Zero-point energy of SeCl₂ with the exact kinetic energy

In SeCl₂, let ρ₁ and ρ₂ be the vectors from the central Se to the two Cl atoms, in units of 2.177 Å, and θ the angle between them. Put uᵢ = 1/|ρᵢ|, zᵢ = 1 − uᵢ and d = cos θ + 0.21. With the commonest isotopes and the centre of mass removed, in cm⁻¹,

H = −0.1017(∇₁² + ∇₂²) − (0.211∇₁ + 0.211∇₂)² + V₁ + V₂ + 0.1017(u₁² + u₂²)(110000d² + 32000d³) + W,
Vᵢ = 276000zᵢ² − 386000zᵢ³ + 20000000zᵢ⁶,
W = 66000z₁z₂ − 4700(z₁u₁d + z₂u₂d).

The potential was fitted to B3LYP/def2-TZVPP gradients near equilibrium, except for the sixth powers, which were added to keep each Vᵢ above most of its quadratic term. The rounded numbers define H. Bound the lowest of its levels E₀ ≤ E₁ ≤ … with zero angular momentum and no exchange symmetry imposed. All claims are about this model, not about experiment.

Bounds, including any figure marked "at least", are rounded outwards (lower ones down, upper ones up), and the coefficients of inequalities in the safe direction. Gaps and percentages come from the printed bounds.

Three steps lead to a solvable operator below H. The term with the sum of gradients is the central Se atom's kinetic energy, which is nonnegative and is dropped. By Sturm's theorem Vᵢ ≥ 227000zᵢ². And completing squares, 66000z₁z₂ ≥ −33000(z₁² + z₂²) and −4700zᵢuᵢd ≥ −4940zᵢ² − 11000·0.1017uᵢ²d².

At zero angular momentum ψ depends only on the lengths ρᵢ and on c = cos θ, and on ρ₁ρ₂ψ each −∇ᵢ² acts as −∂²/∂ρᵢ² + uᵢ²L², with L² = −∂_c(1 − c²)∂_c. What is left therefore separates, since both bonds see the same angular operator L² + 99000d² + 32000d³. Its lowest levels λ are at least 306.75, 920.28 and 1532.08, as found in Legendre polynomials with the potential among high degrees replaced by its minimum.

Each bond is then a Kratzer problem k(−∂²/∂ρ² + λu²) + Dz², with levels D(1 − g/n²) for g = D/k and n = v + ½ + √(g + λ + ¼), v = 0, 1, …. For Se–Cl, k = 0.1017 and D = 227000 − 33000 − 4940 = 189060, so g ≈ 1859000 and the lowest has n − √g ≈ 0.612577 and an energy of at least 169.76. Adding the two bonds' energies at the same λ, for quanta (v₁, v₂, angular), gives E₀ ≥ 339.52 from (0, 0, 0), E₁ ≥ 464.1 from (0, 0, 1), E₂ ≥ 588.24 from (0, 0, 2) and E₃ ≥ 616.17 from (0, 1, 0) (300 ms).

That bound on E₀ is 137.7 under the best upper bound below, or 29% of E₀. In the best trial state below (uncertified), the central atom's kinetic energy accounts for 69.0 of it, the lowered stretching curves for 35.1 and the cross terms for 29.0; the other 4.6 is gained by relaxing the state.

Temple's inequality needs a bound on E₁ above E₀ ≈ 477.2, and 464.1 is below it. Call the separable operator H₀. The levels of H₀ + t(H − H₀) rise with t, so a lower bound at one t holds at all larger t, and for H. If at some t a level's Ritz value is under the known bound on the next, Lehmann's method bounds that level and all lower ones from below. Starting from the separable state (0, 0, 2), with 520 functions (30 s):

t | known | Ritz value of the level beneath, at this t | new bounds
0.68 | E₂ ≥ 588.24 | 580.6 | E₁ ≥ 580.6

Now take ρ₁^1375.3 exp(−1374ρ₁) ρ₂^1375.3 exp(−1374ρ₂) (1 − cos θ)^159(1 + cos θ)^103 times a polynomial in ρ₁, ρ₂ and cos θ. All integrals are rational multiples of its norm (4.3 s). The Ritz energy ε is an upper bound, and with E₁ ≥ 580.6 and the variance σ², Temple's lower bound is ε − σ²/(580.6 − ε), provided that the denominator is positive.

degree | functions | ε | σ² | Temple's bound | gap/E₀
0 | 1 | 482.6 | 3279 | 449.1 | 7.0%
2 | 10 | 477.5 | 210.9 | 475.3 | 0.46%
4 | 35 | 477.224 | 9.440 | 477.131 | 0.019%
6 | 84 | 477.2169 | 0.2972 | 477.2139 | 0.00063%
8 | 165 | 477.216718 | 0.007562 | 477.216644 | 1.6×10⁻⁵%
10 | 286 | 477.216715 | 0.0001795 | 477.216712 | 6.3×10⁻⁷%

So 477.216712 ≤ E₀ ≤ 477.216715 for SeCl₂. The harmonic frequencies of this H are 412.45, 388.86 and 155.17, and half their sum, 478.24, is too high by at least 1.0. The best state has ⟨zᵢ⟩ = 0.00146 and ⟨d⟩ = −0.00062, uncertified.

Gaps and ratios use the printed bounds unless stated. Intermediate decimals and uncertified values are each rounded from full precision, but the half sum and the gain from relaxing use the printed ones. The final lower bound is the row of degree 10.